Which operators carry a lower bound: 6 electrons in 6 orbitals of diazomethane with its C–H4 and C–H5 bonds stretched to 2.40 Å

Diazomethane (CH₂N₂, SMILES C=[N+]=[N-], with its heavy atoms numbered from the left), with its C–H4 and C–H5 bonds stretched from 1.07 to 2.40 Å. It lies in the yz plane. Bond lengths in Å: C–N2 1.25; N2–N3 1.13. We keep 6 electrons in 6 localized RHF/cc-pVDZ orbitals, and freeze the other 16. Filled in the mean field: 1 = sp(C), 2 = πx(C–N2), 3 = σ(H4–C–H5). Empty: 4 = σ*(H4–C–H5), 5 = py(C), 6 = πx*(C–N2–N3).

Let a_p and b_p remove an up and a down electron from orbital p, and E_pq = a_p†a_q + b_p†b_q. Then H = Σ h_pq E_pq + ½ Σ (pq|rs) (E_pq E_rs − δ_qr E_ps) is defined by these rounded integrals, with h_pq = h_qp and (pq|rs) = (qp|rs) = (rs|pq). Any others are set to zero. That can drop small repulsion integrals, apart from their mean field, which we add to h. With that and the rounding, this H is only a model of the active space. Energies are in millihartree.
h11 = −2360, h22 = −2241, h33 = −1621, h44 = −1583, h55 = −2027, h66 = −1672, h14 = 312, h26 = −202, h35 = 306
(11|11) = 524, (11|22) = 390, (11|33) = 290, (11|44) = 306, (11|55) = 464, (11|66) = 354, (22|22) = 517, (22|33) = 232, (22|44) = 229, (22|55) = 421, (22|66) = 477, (33|33) = 308, (33|44) = 332, (33|55) = 293, (33|66) = 216, (44|44) = 375, (44|55) = 302, (44|66) = 212, (55|55) = 501, (55|66) = 381, (66|66) = 502
(12|12) = 37, (13|13) = 52, (14|14) = 70, (15|15) = 67, (16|16) = 37, (23|23) = 3, (24|24) = 6, (25|25) = 14, (26|26) = 130, (34|34) = 157, (35|35) = 67, (36|36) = 2, (45|45) = 66, (46|46) = 7, (56|56) = 12
(11|14) = −116, (11|26) = 100, (11|35) = −89, (22|14) = −86, (22|26) = −18, (22|35) = −91, (33|14) = 15, (33|26) = 29, (33|35) = 19, (44|14) = 20, (44|26) = 36, (44|35) = 37, (55|14) = −90, (55|26) = 66, (55|35) = −95, (66|14) = −77, (66|26) = −55, (66|35) = −79
(12|16) = 36, (12|24) = −14, (12|46) = −15, (13|15) = −28, (13|34) = 68, (13|45) = 53, (14|26) = −34, (14|35) = 59, (15|34) = 18, (15|45) = −19, (16|24) = −14, (16|46) = −16, (23|25) = −6, (23|36) = 2, (23|56) = −5, (24|46) = 6, (25|36) = −5, (25|56) = 10, (26|35) = −22, (34|45) = 89, (36|56) = −4

E₀ is the lowest energy of this finite-basis H for 6 electrons with total spin 0. ⟨H⟩ is linear in the moments γ_pq = ⟨E_pq⟩ and Γ(pq|rs) = ⟨E_pq E_rs⟩ − δ_qr γ_ps, the spin-free one- and two-electron reduced density matrices (RDMs). As H is real, we can take the state to be real, with γ_pq = γ_qp and Γ(pq|rs) = Γ(rs|pq) = Γ(qp|sr). Minimizing ⟨H⟩ over all values of the moments that meet a chosen set of necessary conditions is a semidefinite program, and gives a lower bound (the variational 2-RDM method, or bootstrap).

Our operators are the excitations E_pq, the triplet excitations M_pq = √6 b_p†a_q, the singlet pairs S_pq = b_q a_p + b_p a_q, the triplet pairs T_pq = √6 a_q a_p, the hole pairs S† and T†, and c_p = √2 a_p and c†. The square roots only clear fractions. Averaging a state over all directions of its spin leaves γ and Γ unchanged, so we always do so, for trial states too. Then γ and Γ determine the averages of our operators' products. Normal ordering gives
⟨E_pq†E_rs⟩ = δ_pr γ_qs + Γ(qp|rs)
⟨M_pq†M_rs⟩ = 3δ_pr γ_qs − Γ(qp|rs) − 2Γ(qs|rp)
⟨S_pq†S_rs⟩ = Γ(pr|qs) + Γ(ps|qr)
For holes, add 2δ_pq w_rs + 2δ_rs w_pq − δ_ps w_rq − δ_rq w_ps to each Γ(pq|rs), where w = δ − γ.

The N-representability conditions that we impose are:
- Sum rules, two for the number of electrons and one for the total spin: Σ γ_pp = 6, Σ_r Γ(pq|rr) = 5γ_pq and Σ_r Γ(pr|rq) = −γ_pq.
- Box bounds: 0 ≤ γ_pp ≤ 2, 0 ≤ Γ(pp|qq) ≤ 4, and any other γ is within ±1 and Γ within ±2.
- ⟨A†A⟩ ≥ 0 for each single operator A above.
- The square O†O has ⟨O†O⟩ ≥ 0 for every real combination O of the operators in a chosen basis, so that their moment matrix ⟨A†B⟩ is positive semidefinite. It has a block for each type of operator, and the constant 1 counts as type E. Complete blocks give the P (S, T), Q (S†, T†) and G (E, M) conditions.

This H is small enough to diagonalize, so we do that first. To make a trial state, we take the main kets of the exact lowest state, and optimize and round their amplitudes. This trial state, which we don't normalize, gives an upper bound. In its kets, pq creates the singlet pair a_p†b_q† + a_q†b_p†, and pp creates a_p†b_p†.
ψ = 100|11 22 33⟩ − 70|11 22 44⟩ − 15|14 22 35⟩ − 14|11 33 66⟩ − 12|22 33 55⟩ + 10|11 44 66⟩ + 9|11 22 35⟩ + 8|22 44 55⟩ − 6|14 22 33⟩ − 6|15 22 34⟩ − 2|12 33 46⟩ + 2|14 35 66⟩ − 2|22 33 66⟩ + 2|22 44 66⟩ + 2|33 55 66⟩ − |11 23 56⟩ + |11 26 44⟩ − |11 35 66⟩ + |15 34 66⟩ − |44 55 66⟩
Its energy is U ≈ −7797.540, and its correlation energy, counted from its first ket, is 167. The orbitals hold 1.93, 1.96, 1.33, 0.67, 0.08 and 0.04 electrons, each rounded separately. By the gap we mean U minus the lower bound, and by a gain or loss a rise or fall of the lower bound. We also use E₀ to judge our progress and decide when to stop.

We start with all 157 operators in the basis. The bound is then −7807.69, and the gap is 10.15. Adding the T1 and T2 conditions as well, ⟨O†O + OO†⟩ ≥ 0 for every cubic O, would leave 1.657. The question is which of our operators the bound needs, if we let the gap grow to a limit of about 25. Choices are made before rounding, and ties or very near ties are broken arbitrarily. Gains, losses and computed bounds follow from the rounded gaps, so a very small gain or loss shows as zero. Moments, matrix entries, weights and other diagnostics are each rounded from unrounded values, so they can disagree in the last digits, or show as zero when small. Numbers are computed in floating point unless they are called proved. Proved bounds are rounded outwards, and the windows between them come from the printed numbers, as do percentages. By the minimizer we mean the optimal moments, taken near their analytic centre if they aren't unique.

Leaving aside the smallest blocks:
block | operators | gap without it | gap with no other block
E | 37 | 184.0 | 80.9
M | 36 | 13.54 | 1363
S | 21 | 14.77 | 1543
S† | 21 | 14.55 | 1510
T | 15 | 10.20 | 8327
T† | 15 | 10.16 | 8288

The dual solution is a certificate: it writes ⟨H⟩ as the bound plus nonnegative terms, such as weighted squares. A term's slack is its value in ψ, so the slacks add up to the gap and show where the bound, or ψ, falls short. In a tight certificate, an operator's square can therefore have a large weight only if the operator nearly annihilates ψ. A certificate's split into squares isn't unique, so squares that we quote in different places can come from different splits.

These are some of the certificate's main squares:
weight | operator | slack
218 | E44 + 0.96 E33 + 0.59 E11 − 3.15 + … | 0.8
148 | E26 + 0.41 E11 + 0.35 E55 − 0.75 + … | 1.2
104 | E34 + 0.72 E45 + 0.63 E13 + 0.59 E43 + … | 0.4
61 | S66 + 0.29 S26 + 0.15 S22 + 0.13 S55 + … | 0.5
60 | S11† − 0.64 S14† + 0.3 S26† + 0.2 S22† + … | 0.7
47 | M26 + 0.52 M66 − 0.33 M11 − 0.14 M62 + … | 0.9
10 | S44 + 0.62 S33 + 0.35 S35 + 0.18 S14 + … | 0.1
The sum E33 + E44 counts the electrons in σ(H4–C–H5) and σ*(H4–C–H5) together, and that number fluctuates much less than its parts: its variance is 0.016 in ψ, against 0.84 for E44 alone.
The sum E11 + E55 counts the electrons in sp(C) and py(C) together, and that number fluctuates much less than its parts: its variance is 0.018 in ψ, against 0.10 for E11 alone.
To see why E34 and E43 go together, note that E34|11 22 44⟩ = E43|11 22 33⟩. These kets have amplitudes −70 and 100 in ψ, so they cancel in E34 + 0.7 E43. Its square averages to 0.010 in ψ, against 0.62 for E34 alone.

We first remove the whole of blocks T, T†, c and c†, which leaves a gap of 10.24. We then try removing each operator in turn, and drop E15, E22, E52, E61, E64, M12, M13, M16, M21, M22, M23, M24, M25, M31, M32, M36, M42, M45, M46, M52, M54, M56, M61, M63, M64, M65, S12, S16, S23, S24, S25, S36, S46, S56, S23†, S25†, S36† and S56†, which add little. That leaves a gap of 10.32. From here we remove one operator at a time. Removing an operator is like adding an infinite ε to its diagonal entry in the moment matrix. As ε grows, the bound falls at the rate Z, the operator's diagonal entry in the certificate's Gram matrix. But Z shrinks as other operators take over, at first over the range r = −Z/(dZ/dε). So Zr is a rough guide to the loss. It is usually too low, and far too low if the others can't take over fully. One extra solve gives Z and r for every operator, from the interior-point solver's Hessian on the central path at a barrier weight of gap/200. The first time, we try every removal by solving again. After that we try the four with the least Zr, five at random, and those that lost least when last tried. We take the one that loses least, and the tables show it with a random sample of the others that we tried.

With 77 operators left, the gap is 10.32. We try 77 removals, and show 9.
operator | Z | r | Zr | loss
1 | 1983 | 0.0072 | 14 | 51.5
E14 | 46 | 0.16 | 7.4 | 30.6
E46 | 11 | 0.044 | 0.48 | 0.44
M34 | 0.33 | 0.23 | 0.076 | 0.05
M41 | 0.36 | 2.4 | 0.86 | 1.46
M44 | 8.6 | 0.072 | 0.62 | 0.51
S14 | 3.0 | 0.26 | 0.78 | 3.30
S24† | 2.5 | 0.088 | 0.22 | 0.12
S34† | 19 | 0.011 | 0.21 | 0.09
We remove M34, which moves an electron from σ*(H4–C–H5) to σ(H4–C–H5) and flips its spin.
The new minimizer has Γ(14|35) = −0.37 (−0.32 in ψ; coefficient 118 in ⟨H⟩, counting every term with this moment) and Γ(15|15) = −0.28 (−0.22 in ψ; coefficient 67 in ⟨H⟩). For A = M15, B = M43, C = M34 and D = M51,
⟨A†A⟩ = 3γ55 − 2Γ(11|55) − Γ(15|51) = 0.2253
⟨A†B⟩ = −2Γ(14|35) − Γ(15|34) = 0.713, ⟨B†B⟩ = 3γ33 − 2Γ(33|44) − Γ(34|43) = 4.066
⟨A†C⟩ = −2Γ(13|45) − Γ(15|43) = 0.460, ⟨B†C⟩ = −3Γ(34|34) = 2.546, ⟨C†C⟩ = 3γ44 − 2Γ(33|44) − Γ(34|43) = 1.78
⟨A†D⟩ = −3Γ(15|15) = 0.831, ⟨B†D⟩ = −2Γ(13|45) − Γ(15|43) = 0.460, ⟨C†D⟩ = −2Γ(14|35) − Γ(15|34) = 0.71, ⟨D†D⟩ = 3γ11 − 2Γ(11|55) − Γ(15|51) = 5.67
So O = A − 0.3B + 0.25C − 0.15D has ⟨O†O⟩ = −0.011, against 0.032 in ψ.

With 76 operators left, the gap is 10.37. We try 11 removals, and show 6.
operator | Z | r | Zr | loss
E21 | 4.9 | 0.031 | 0.15 | 0.11
E32 | 0.24 | 0.44 | 0.11 | 0.11
E51 | 0.039 | 1.7 | 0.066 | 0.07
M26 | 39 | 0.056 | 2.2 | 2.64
S34† | 20 | 0.011 | 0.22 | 0.11
S66† | 0.56 | 1.1 | 0.62 | 1.65
We remove E51, which moves an electron from sp(C) to py(C).

Next we remove S34†, which leaves a gap of 10.54.

With 74 operators left, the gap is 10.54. We try 12 removals, and show 5.
operator | Z | r | Zr | loss
E14 | 46 | 0.18 | 8.3 | 49.7
E21 | 4.6 | 0.032 | 0.15 | 0.07
E32 | 0.25 | 0.44 | 0.11 | 0.16
S16† | 5.7 | 0.041 | 0.23 | 0.12
S33† | 4.1 | 0.033 | 0.14 | 2.13
We remove E21, which moves an electron from sp(C) to πx(C–N2).
The new minimizer has γ14 = −0.04 (−0.10 in ψ; coefficient 624 in ⟨H⟩). For A = E21, B = E24 and C = E12,
⟨A†A⟩ = γ11 + Γ(12|21) = 0.0167
⟨A†B⟩ = γ14 + Γ(12|24) = 0.0200, ⟨B†B⟩ = γ44 + Γ(24|42) = 0.026
⟨A†C⟩ = Γ(12|12) = 0.024, ⟨B†C⟩ = Γ(12|42) = 0.005, ⟨C†C⟩ = γ22 + Γ(12|21) = 0.051
So O = A − 0.6B − 0.4C has ⟨O†O⟩ = −0.0066, against 0.052 in ψ.

Next we remove E42, which leaves a gap of 10.72.

With 72 operators left, the gap is 10.72. We try 12 removals, and show 5.
operator | Z | r | Zr | loss
E32 | 0.20 | 0.45 | 0.090 | 0.13
E46 | 9.1 | 0.043 | 0.39 | 0.47
S16† | 6.8 | 0.044 | 0.30 | 0.16
S24† | 3.5 | 0.11 | 0.39 | 0.28
S33† | 4.0 | 0.034 | 0.14 | 2.16
We remove E32, which moves an electron from πx(C–N2) to σ(H4–C–H5).

With 71 operators left, the gap is 10.85. We try 12 removals, and show 8.
operator | Z | r | Zr | loss
E16 | 3.7 | 0.027 | 0.10 | 3.95
E23 | 6.2 | 0.069 | 0.43 | 0.41
E24 | 1.1 | 0.083 | 0.091 | 3.96
E44 | 197 | 0.12 | 24 | 140.4
E53 | 7.9 | 1.2 | 9.5 | 18.53
S22 | 1.8 | 1.2 | 2.2 | 3.39
S16† | 6.9 | 0.044 | 0.30 | 0.18
S33† | 4.2 | 0.035 | 0.15 | 2.03
We remove S16†, which puts a singlet pair into sp(C) and πx*(C–N2–N3).
The new minimizer has Γ(14|22) = −0.10 (−0.20 in ψ; coefficient −172 in ⟨H⟩) and Γ(11|26) = −0.06 (−0.01 in ψ; coefficient 200 in ⟨H⟩). For A = S12†, B = S16†, C = S24† and D = S46†,
⟨A†A⟩ = 2 − γ11 − γ22 + Γ(11|22) + Γ(12|21) = 0.0331
⟨A†B⟩ = −γ26 + Γ(11|26) + Γ(12|61) = −0.0072, ⟨B†B⟩ = 2 − γ11 − γ66 + Γ(11|66) + Γ(16|61) = 0.047
⟨A†C⟩ = −γ14 + Γ(12|24) + Γ(14|22) = 0.012, ⟨B†C⟩ = Γ(12|64) + Γ(14|62) = 0.018, ⟨C†C⟩ = 2 − γ22 − γ44 + Γ(22|44) + Γ(24|42) = 0.07
⟨A†D⟩ = Γ(14|26) + Γ(16|24) = 0.207, ⟨B†D⟩ = −γ14 + Γ(14|66) + Γ(16|64) = 0.056, ⟨C†D⟩ = −γ26 + Γ(24|46) + Γ(26|44) = 0.004, ⟨D†D⟩ = 2 − γ44 − γ66 + Γ(44|66) + Γ(46|64) = 1.37
So O = A + 0.4B − 0.2C − 0.17D has ⟨O†O⟩ = −0.0082, against 0.025 in ψ.

Next we remove these, with the gap after each: S24† → 11.16; E63 → 11.37.

With 68 operators left, the gap is 11.37. We try 12 removals, and show 6.
operator | Z | r | Zr | loss
E16 | 4.4 | 0.030 | 0.13 | 3.98
E23 | 5.9 | 0.071 | 0.42 | 0.29
E33 | 177 | 0.17 | 30 | 165.6
E36 | 5.8 | 0.061 | 0.35 | 0.28
E44 | 205 | 0.15 | 31 | 162.7
S33† | 5.1 | 0.041 | 0.21 | 2.37
We remove E36, which moves an electron from πx*(C–N2–N3) to σ(H4–C–H5).
The new minimizer has Γ(25|63) = −0.030 (0.000 in ψ; coefficient −10 in ⟨H⟩), γ55 = 0.097, γ66 = 0.053, Γ(25|52) = −0.082 and Γ(36|63) = −0.041. For O = E25 + E36,
⟨O†O⟩ = [γ55 + Γ(25|52)] + [γ66 + Γ(36|63)] + 2Γ(25|63) = 0.015 + 0.012 − 0.060 = −0.033, against 0.016 in ψ.

Next we remove these, with the gap after each: E23 → 11.66; E25 → 11.66; E56 → 11.77; E65 → 11.77.

With 63 operators left, the gap is 11.77. We try 11 removals, and show 7.
operator | Z | r | Zr | loss
E31 | 6.3 | 0.55 | 3.5 | 3.87
E46 | 8.0 | 0.055 | 0.44 | 0.72
S55 | 31 | 0.20 | 6.2 | 12.95
S26† | 10 | 0.047 | 0.47 | 6.82
S33† | 4.9 | 0.045 | 0.22 | 2.28
S44† | 2.7 | 0.13 | 0.35 | 3.86
S46† | 0.86 | 0.80 | 0.69 | 0.65
We remove S46†, which puts a singlet pair into σ*(H4–C–H5) and πx*(C–N2–N3).
The new minimizer has Γ(11|22) = 3.71 (3.77 in ψ) and Γ(14|26) = 0.14 (0.02 in ψ; coefficient −68 in ⟨H⟩). For A = S12† and B = S46†,
⟨A†A⟩ = 2 − γ11 − γ22 + Γ(11|22) + Γ(12|21) = 0
⟨A†B⟩ = Γ(14|26) + Γ(16|24) = 0.28, ⟨B†B⟩ = 2 − γ44 − γ66 + Γ(44|66) + Γ(46|64) = 1.39
So O = A − 0.2B has ⟨O†O⟩ = −0.056, against 0.036 in ψ.

Next we remove S12†, which leaves a gap of 12.42.

With 61 operators left, the gap is 12.42. We try 10 removals, and show 5.
operator | Z | r | Zr | loss
E16 | 7.0 | 0.019 | 0.13 | 3.97
M15 | 19 | 0.083 | 1.6 | 0.90
M66 | 7.8 | 0.030 | 0.23 | 8.57
S33 | 4.4 | 0.32 | 1.4 | 4.34
S13† | 20 | 0.12 | 2.4 | 2.17
We remove M15, which moves an electron from py(C) to sp(C) and flips its spin.
The new minimizer has Γ(14|35) = −0.40 (−0.32 in ψ; coefficient 118 in ⟨H⟩) and Γ(15|15) = −0.29 (−0.22 in ψ; coefficient 67 in ⟨H⟩). For A = M15, B = M43 and C = M51,
⟨A†A⟩ = 3γ55 − 2Γ(11|55) − Γ(15|51) = 0.223
⟨A†B⟩ = −2Γ(14|35) − Γ(15|34) = 0.84, ⟨B†B⟩ = 3γ33 − 2Γ(33|44) − Γ(34|43) = 4.09
⟨A†C⟩ = −3Γ(15|15) = 0.87, ⟨B†C⟩ = −2Γ(13|45) − Γ(15|43) = 0.40, ⟨C†C⟩ = 3γ11 − 2Γ(11|55) − Γ(15|51) = 5.65
So O = A − 0.2B − 0.1C has ⟨O†O⟩ = −0.051, against 0.021 in ψ.

Next we remove these, with the gap after each: M43 → 13.32; M51 → 13.32.

With 58 operators left, the gap is 13.32. We try 15 removals, and show 7.
operator | Z | r | Zr | loss
E12 | 10 | 0.060 | 0.60 | 0.65
E16 | 7.1 | 0.020 | 0.14 | 3.98
E24 | 0.78 | 0.13 | 0.10 | 3.95
E46 | 8.2 | 0.064 | 0.52 | 0.65
M44 | 17 | 0.47 | 8.0 | 17.4
S22† | 10 | 0.038 | 0.38 | 55.2
S33† | 5.1 | 0.056 | 0.29 | 2.27
We remove E46, which moves an electron from πx*(C–N2–N3) to σ*(H4–C–H5).
The new minimizer has Γ(12|64) = 0.074 (0.01 in ψ; coefficient −30 in ⟨H⟩), γ22 = 1.92 (1.96 in ψ), γ66 = 0.06, Γ(12|21) = −1.91 and Γ(46|64) = −0.03. For O = E12 − 0.9 E46,
⟨O†O⟩ = [γ22 + Γ(12|21)] + 0.81[γ66 + Γ(46|64)] − 1.8Γ(12|64) = 0.010 + 0.024 − 0.133 = −0.099, against 0.080 in ψ.

Next we remove these, with the gap after each: E12 → 13.97; S34 → 14.74; S13 → 16.26.

With 54 operators left, the gap is 16.26. We try 9 removals, and show 8.
operator | Z | r | Zr | loss
E16 | 4.3 | 0.043 | 0.18 | 3.90
E24 | 0.84 | 0.18 | 0.15 | 3.90
E62 | 4.6 | 1.2 | 5.5 | 10.10
M66 | 3.2 | 0.035 | 0.11 | 16.1
S15 | 38 | 0.026 | 1.0 | 0.26
S26 | 61 | 0.0078 | 0.48 | 1.52
S44 | 2.4 | 0.15 | 0.36 | 4.45
S45 | 2.1 | 0.18 | 0.38 | 0.26
We remove S15, which takes a singlet pair from sp(C) and py(C).
The new minimizer has Γ(14|55) = 0.010 (−0.03 in ψ; coefficient −180 in ⟨H⟩), Γ(15|51) = −0.063 (−0.052 in ψ; coefficient 67 in ⟨H⟩), Γ(15|54) = 0.021 (0.003 in ψ; coefficient −38 in ⟨H⟩), Γ(11|55) = 0.063, Γ(44|55) = 0.09 and Γ(45|54) = 0.02. For O = S15 − 0.3 S45,
⟨O†O⟩ = [Γ(11|55) + Γ(15|51)] + 0.09[Γ(44|55) + Γ(45|54)] − 0.6[Γ(14|55) + Γ(15|54)] = 0.0000 + 0.0099 − 0.0186 = −0.0087, against 0.031 in ψ.

Next we remove S45, which leaves a gap of 16.52.

With 52 operators left, the gap is 16.52. We try 11 removals, and show 7.
operator | Z | r | Zr | loss
E16 | 4.1 | 0.045 | 0.18 | 3.90
M53 | 0.27 | 3.0 | 0.81 | 3.09
M66 | 3.5 | 0.034 | 0.12 | 16.1
S22 | 0.82 | 1.4 | 1.1 | 2.28
S26 | 60 | 0.0079 | 0.47 | 1.47
S15† | 54 | 0.11 | 5.9 | 7.50
S45† | 6.1 | 1.5 | 9.2 | 8.99
We remove S26, which takes a singlet pair from πx(C–N2) and πx*(C–N2–N3). That makes S55† matter more: its loss rises from 8.71 to 48.0.
The new minimizer has Γ(25|65) = −0.13 (0.00 in ψ; coefficient 20 in ⟨H⟩), Γ(22|66) = 0, Γ(26|62) = 0 and Γ(55|55) = 0.06. For O = S26 + 0.8 S55,
⟨O†O⟩ = [Γ(22|66) + Γ(26|62)] + 1.28Γ(55|55) + 3.2Γ(25|65) = 0.00 + 0.08 − 0.42 = −0.34, against 0.035 in ψ.

With 51 operators left, the gap is 17.99. We try 14 removals, and show 8.
operator | Z | r | Zr | loss
E13 | 37 | 0.39 | 14 | 19.5
E55 | 78 | 0.16 | 12 | 19.8
M26 | 65 | 0.41 | 27 | 119.8
M66 | 4.4 | 0.046 | 0.20 | 16.3
S22 | 0.88 | 1.3 | 1.1 | 1.88
S44 | 2.0 | 0.20 | 0.40 | 4.30
S13† | 37 | 0.43 | 16 | 9.97
S45† | 6.1 | 1.5 | 9.2 | 8.52
We remove S22, which takes a singlet pair from πx(C–N2). That makes S66† matter more: its loss rises from 3.95 to 9.89.
The new minimizer has Γ(25|25) = −0.17 (0.00 in ψ; coefficient 14 in ⟨H⟩), Γ(16|16) = −0.13 (−0.04 in ψ; coefficient 37 in ⟨H⟩), Γ(15|15) = −0.28 (−0.22 in ψ; coefficient 67 in ⟨H⟩), Γ(11|11) = 1.86, Γ(12|12) = 0.04, Γ(22|22) = 1.88, Γ(26|26) = −0.29, Γ(55|55) = 0.054, Γ(56|56) = 0.003 and Γ(66|66) = 0.043. For O = S66 + 0.9 S55 + 0.2 S11 + 0.2 S22,
⟨O†O⟩ = 2Γ(66|66) + 1.62Γ(55|55) + 0.08Γ(11|11) + 0.08Γ(22|22) + 3.6Γ(56|56) + 0.8Γ(16|16) + 0.8Γ(26|26) + 0.72Γ(15|15) + 0.72Γ(25|25) + 0.16Γ(12|12) = 0.473 (diagonal) − 0.643 (cross terms) = −0.170, against 0.036 in ψ.

With 50 operators left, the gap is 19.87. We try 12 removals, and show 5.
operator | Z | r | Zr | loss
E24 | 0.92 | 0.17 | 0.16 | 3.97
M41 | 1.1 | 6.9 | 7.6 | 12.3
S14 | 1.5 | 0.29 | 0.44 | 1.22
S11† | 70 | 0.60 | 42 | 246.2
S35† | 5.2 | 0.85 | 4.4 | 72.1
We remove S14, which takes a singlet pair from sp(C) and σ*(H4–C–H5).
The new minimizer has Γ(16|46) = 0.160 (0.00 in ψ; coefficient −32 in ⟨H⟩), Γ(36|36) = 0.21 (0.00 in ψ; coefficient 2 in ⟨H⟩), Γ(11|44) = 1.03, Γ(13|43) = 0.03, Γ(14|41) = −0.45, Γ(33|33) = 1.34 and Γ(66|66) = 0.043. For O = S66 − 0.4 S14 − 0.1 S33,
⟨O†O⟩ = 2Γ(66|66) + 0.16[Γ(11|44) + Γ(14|41)] + 0.02Γ(33|33) − 1.6Γ(16|46) − 0.4Γ(36|36) + 0.16Γ(13|43) = 0.086 + 0.093 + 0.027 − 0.256 − 0.084 + 0.005 = −0.129, against 0.20 in ψ.

With 49 operators left, the gap is 21.09. We try 12 removals, and show 8.
operator | Z | r | Zr | loss
E16 | 5.6 | 0.041 | 0.23 | 3.99
M35 | 11 | 0.32 | 3.5 | 26.4
S33 | 1.3 | 0.69 | 0.90 | 2.50
S35 | 10 | 0.15 | 1.5 | 2.25
S44 | 2.5 | 0.18 | 0.45 | 3.78
S55 | 19 | 0.23 | 4.4 | 9.3
S66 | 4.0 | 0.14 | 0.56 | 7.67
S44† | 2.5 | 0.61 | 1.5 | 41.1
We remove S35, which takes a singlet pair from σ(H4–C–H5) and py(C).
The new minimizer has Γ(36|56) = −0.55 (0.00 in ψ; coefficient −8 in ⟨H⟩), Γ(33|55) = 0.04, Γ(35|53) = 0.04 and Γ(66|66) = 0.04. For O = S35 + S66,
⟨O†O⟩ = [Γ(33|55) + Γ(35|53)] + 2Γ(66|66) + 4Γ(36|56) = 0.08 + 0.08 − 2.20 = −2.04, against 0.19 in ψ.

With 48 operators left, the gap is 23.34. We try 13 removals, and show 9.
operator | Z | r | Zr | loss
E24 | 1.1 | 0.16 | 0.18 | 3.97
E35 | 67 | 0.44 | 29 | 138.6
M14 | 13 | 0.34 | 4.4 | 69.6
M26 | 66 | 0.52 | 34 | 123.1
M53 | 0.38 | 3.3 | 1.3 | 3.89
S11 | 0.61 | 1.7 | 1.0 | 0.91
S66 | 2.3 | 0.12 | 0.28 | 6.9
S44† | 2.6 | 0.79 | 2.1 | 42.7
S66† | 1.7 | 6.2 | 11 | 88.3
We remove S11, which takes a singlet pair from sp(C).
The new minimizer has Γ(15|15) = −0.36 (−0.22 in ψ; coefficient 67 in ⟨H⟩), Γ(56|56) = −0.027 (0.005 in ψ; coefficient 12 in ⟨H⟩), Γ(11|11) = 1.83, Γ(16|16) = −0.10, Γ(55|55) = 0.047 and Γ(66|66) = 0.04. For O = S55 + 0.5 S66 + 0.2 S11,
⟨O†O⟩ = 2Γ(55|55) + 0.5Γ(66|66) + 0.08Γ(11|11) + 2Γ(56|56) + 0.8Γ(15|15) + 0.4Γ(16|16) = 0.094 + 0.020 + 0.146 − 0.054 − 0.288 − 0.040 = −0.122, against 0.039 in ψ.

Every removal that we try now would take the gap past our limit, so we stop. A check of all the removals shows that the cheapest, of S33, would raise it to 26.04. We end with these 47 operators, for which the bound is −7821.79 and the gap is 24.25:
Block E: all but E12, E15, E21, E22, E23, E25, E32, E36, E42, E46, E51, E52, E56, E61, E63, E64 and E65
Block M: M11, M14, M26, M33, M35, M41, M44, M53, M55, M62, M66
Block S: S33, S44, S55, S66
Block S†: all but S12†, S16†, S23†, S24†, S25†, S34†, S36†, S46† and S56†

Losses don't add. Two operators that can stand in for each other lose more together than the sum, and two that need each other lose less. We try a random 40 of the 588 pairs that share an orbital or a block. These are the three that lose most relative to the sum, the two that lose least, and three more at random:
A | B | without A | without B | without both
E13 | S33† | 22.5 | 21.9 | 180.9
E14 | M14 | 139.2 | 69.3 | 285
E31 | M11 | 6.7 | 22.7 | 44.6
E34 | M33 | 94.1 | 22.6 | 201.8
E54 | S55 | 15.3 | 7.4 | 71.2
M33 | S33† | 22.6 | 21.9 | 49.3
M44 | S45† | 27.1 | 9.7 | 29.8
S15† | S45† | 7.3 | 9.7 | 11.1

The sum-of-squares certificate for the conditions that we chose, rounded to rational numbers and verified in exact arithmetic, proves E₀ ≥ −7821.79. These are some of its main squares:
weight | operator | slack
239 | E44 + 0.91 E33 + 0.55 E11 − 3.02 + … | 2.1
194 | E26 + 0.19 E11 + 0.15 E62 − 0.28 + … | 1.7
110 | E34 + 0.68 E45 + 0.62 E13 + 0.59 E43 + … | 0.8
86 | S11† − 0.61 S14† + 0.21 S26† + 0.2 S55† + … | 4.4
74 | M26 − 0.74 M11 − 0.56 M55 − 0.52 M44 + … | 2.3
57 | E55 − 0.76 E35 − 0.53 E14 − 1.04 + … | 3.4
The sum E33 + E44 counts the electrons in σ(H4–C–H5) and σ*(H4–C–H5) together, and that number fluctuates much less than its parts: its variance is 0.016 in ψ, against 0.84 for E33 alone.

With the trial state, we have proved −7821.79 ≤ E₀ ≤ −7797.53, a window of 24.26, or 15% of ψ's correlation energy. Our earlier diagonalization gave E₀ ≈ −7798.96, so the lower bound is off by 22.83 and the upper by 1.43.